A particle in a polyiamond of 32 triangles

·· ·· ·· ▼A ▲B ·· ·· ·· ··
·· ▲C ▼D ▲E ▼F ▲G ▼H ▲I ▼J
·· ▼K ▲L ▼M ▲N ▼O ▲P ▼Q ··
·· ▲R ▼S ▲T ▼U ▲V ▼W ▲X ▼Y
▲Z ▼a ·· ▼b ▲c ▼d ▲e ▼f ··

These equilateral triangles of side 1 are joined along their common edges. Bound the lowest eigenvalue λ₁ of the continuum −∇² with hard walls. Which corners limit the accuracy?

Bounds are rounded outwards (lower ones down, upper ones up), and the tabulated levels μ are rounded down. Gaps come from the printed bounds.

The area is 8√3, so Faber–Krahn gives λ₁ ≥ 1.311. Along the three lattice directions, chord lengths ℓ are at most (5, 5, 4) in F; (5, 4, 4) in E, G, L, M, O, P, S and W; (4, 4, 4) in N, T, U and V. Each chord costs at least π²/ℓ², |∇ψ|² is 2/3 of the three squared derivatives' sum, and no triangle, listed or not, has a smaller Σ1/ℓ² than the first, so λ₁ ≥ (2π²/3)(1/25 + 1/25 + 1/16) ≥ 0.9376.

Crouzeix–Raviart functions are linear on each triangle and match only at edge midpoints. Their lowest level μ obeys μu = 16u − 4s, where s sums u over the other edges of an edge's two triangles. By Collatz–Wielandt, the largest s/u for any positive u on the 38 inner edges bounds μ from below:

edge | u | s | s/u ≤
AB | 9 | 32 | 3.556
BF | 32 | 9 + 52 + 53 = 114 | 3.563
CD | 15 | 15 + 37 = 52 | 3.467
CK | 15 | 15 + 37 = 52 | 3.467
DE | 37 | 15 + 52 + 66 = 133 | 3.595
EF | 52 | 32 + 37 + 66 + 53 = 188 | 3.616
EM | 66 | 37 + 52 + 66 + 85 = 240 | 3.637
FG | 53 | 32 + 52 + 39 + 69 = 192 | 3.623
GH | 39 | 53 + 69 + 20 = 142 | 3.642
GO | 69 | 53 + 39 + 87 + 72 = 251 | 3.638
HI | 20 | 39 + 12 + 21 = 72 | 3.600
IJ | 12 | 20 + 21 = 41 | 3.417
IQ | 21 | 20 + 12 + 43 = 75 | 3.572
KL | 37 | 15 + 66 + 52 = 133 | 3.595
LM | 66 | 66 + 37 + 52 + 85 = 240 | 3.637
LS | 52 | 37 + 66 + 32 + 54 = 189 | 3.635
MN | 85 | 66 + 66 + 87 + 89 = 308 | 3.624
NO | 87 | 69 + 85 + 89 + 72 = 315 | 3.621
NU | 89 | 85 + 87 + 72 + 78 = 322 | 3.618
OP | 72 | 69 + 87 + 43 + 63 = 262 | 3.639
PQ | 43 | 21 + 72 + 63 = 156 | 3.628
PW | 63 | 72 + 43 + 67 + 47 = 229 | 3.635
RS | 32 | 52 + 10 + 54 = 116 | 3.625
Ra | 10 | 32 + 3 = 35 | 3.500
ST | 54 | 52 + 32 + 72 + 40 = 196 | 3.630
TU | 72 | 89 + 54 + 40 + 78 = 261 | 3.625
Tb | 40 | 54 + 72 + 19 = 145 | 3.625
UV | 78 | 89 + 72 + 67 + 55 = 283 | 3.629
VW | 67 | 63 + 78 + 55 + 47 = 243 | 3.627
Vd | 55 | 78 + 67 + 28 + 27 = 200 | 3.637
WX | 47 | 63 + 67 + 19 + 22 = 171 | 3.639
XY | 19 | 47 + 22 = 69 | 3.632
Xf | 22 | 47 + 19 + 14 = 80 | 3.637
Za | 3 | 10 | 3.334
bc | 19 | 40 + 28 = 68 | 3.579
cd | 28 | 55 + 19 + 27 = 101 | 3.608
de | 27 | 55 + 28 + 14 = 97 | 3.593
ef | 14 | 22 + 27 = 49 | 3.500

So μ ≥ 16 − 4×142/39 = 56/39, from GH. Liu's bound 1/λ₁ ≤ 1/μ + (0.1893h)² allows for what such functions miss on triangles of side h. With h = 1 it gives λ₁ ≥ 1.365. From above, take a continuous piecewise linear ψ with these values on the lattice with h = 1/2, where dots lie on the wall:

             ·   ·   ·
               ·   1   ·
         ·   ·   ·   4   ·   ·   ·   ·   ·
       ·   4   7   9  10   7   4   2   ·
     ·   4   9  14  16  15  10   5   ·
       ·   7  14  19  19  16   8   ·
         ·  10  17  20  19  12   ·   ·   ·
       ·   4  10  16  18  15   8   2   ·
     ·   1   ·   8  12  12   9   4   ·
   ·   0   ·   ·   5   7   6   4   ·
 ·   ·   ·       ·   ·   ·   ·   ·

With Σψ² = 5377 and Σψψ′ = 14335 over neighbouring pairs, λ₁ ≤ 32(16131 − 14335)/(16131 + 14335) ≤ 1.887. On finer meshes, the same two methods give:

h | edges | μ | lower | upper | gap/upper | time
1/2 | 172 | 1.644 | 1.620 | 1.875 | 14% | 20 ms
1/4 | 728 | 1.701 | 1.694 | 1.788 | 5.3% | 40 ms
1/8 | 2992 | 1.724 | 1.722 | 1.758 | 2.0% | 90 ms
1/16 | 12128 | 1.733 | 1.732 | 1.747 | 0.86% | 0.7 s (also bounding λ₂ to λ₅)

The finest mesh also proves λ₂ ≥ ρ = 3.91. For a normalized trial state u of energy Λ < ρ and a field σ with div σ = −Λu, let η² = ∫|σ − ∇u|². Lehmann–Goerisch gives 1/λ₁ ≤ 1/Λ + ρη²/(Λ²(ρ − Λ)).

degree | triangles | η² | lower | upper Λ | gap/upper | time
2 | 128 | 0.026 | 1.712 | 1.759 | 2.7% | 20 ms
4 | 128 | 0.0065 | 1.732 | 1.744 | 0.69% | 20 ms
2 | 244, graded | 0.00353 | 1.7366 | 1.7430 | 0.37% | 20 ms
4 | 360, graded | 3.1×10⁻⁵ | 1.739863 | 1.7399193 | 0.0032% | 50 ms

At a corner of angle θ, ψ grows as r to the power 180°/θ. With degree 4 and no grading, the small triangles that touch singular corners hold these shares of η²:

corner shared by | angle | exponent | share
PQWXY | 300° | 3/5 | 44.1%
RSTab | 300° | 3/5 | 24.7%
ABDEF | 300° | 3/5 | 20.5%
BFGH | 240° | 3/4 | 5.1%
KLRS | 240° | 3/4 | 5.1%
the other six together | – | – | 0.1%

The rest of the mesh holds 0.4%.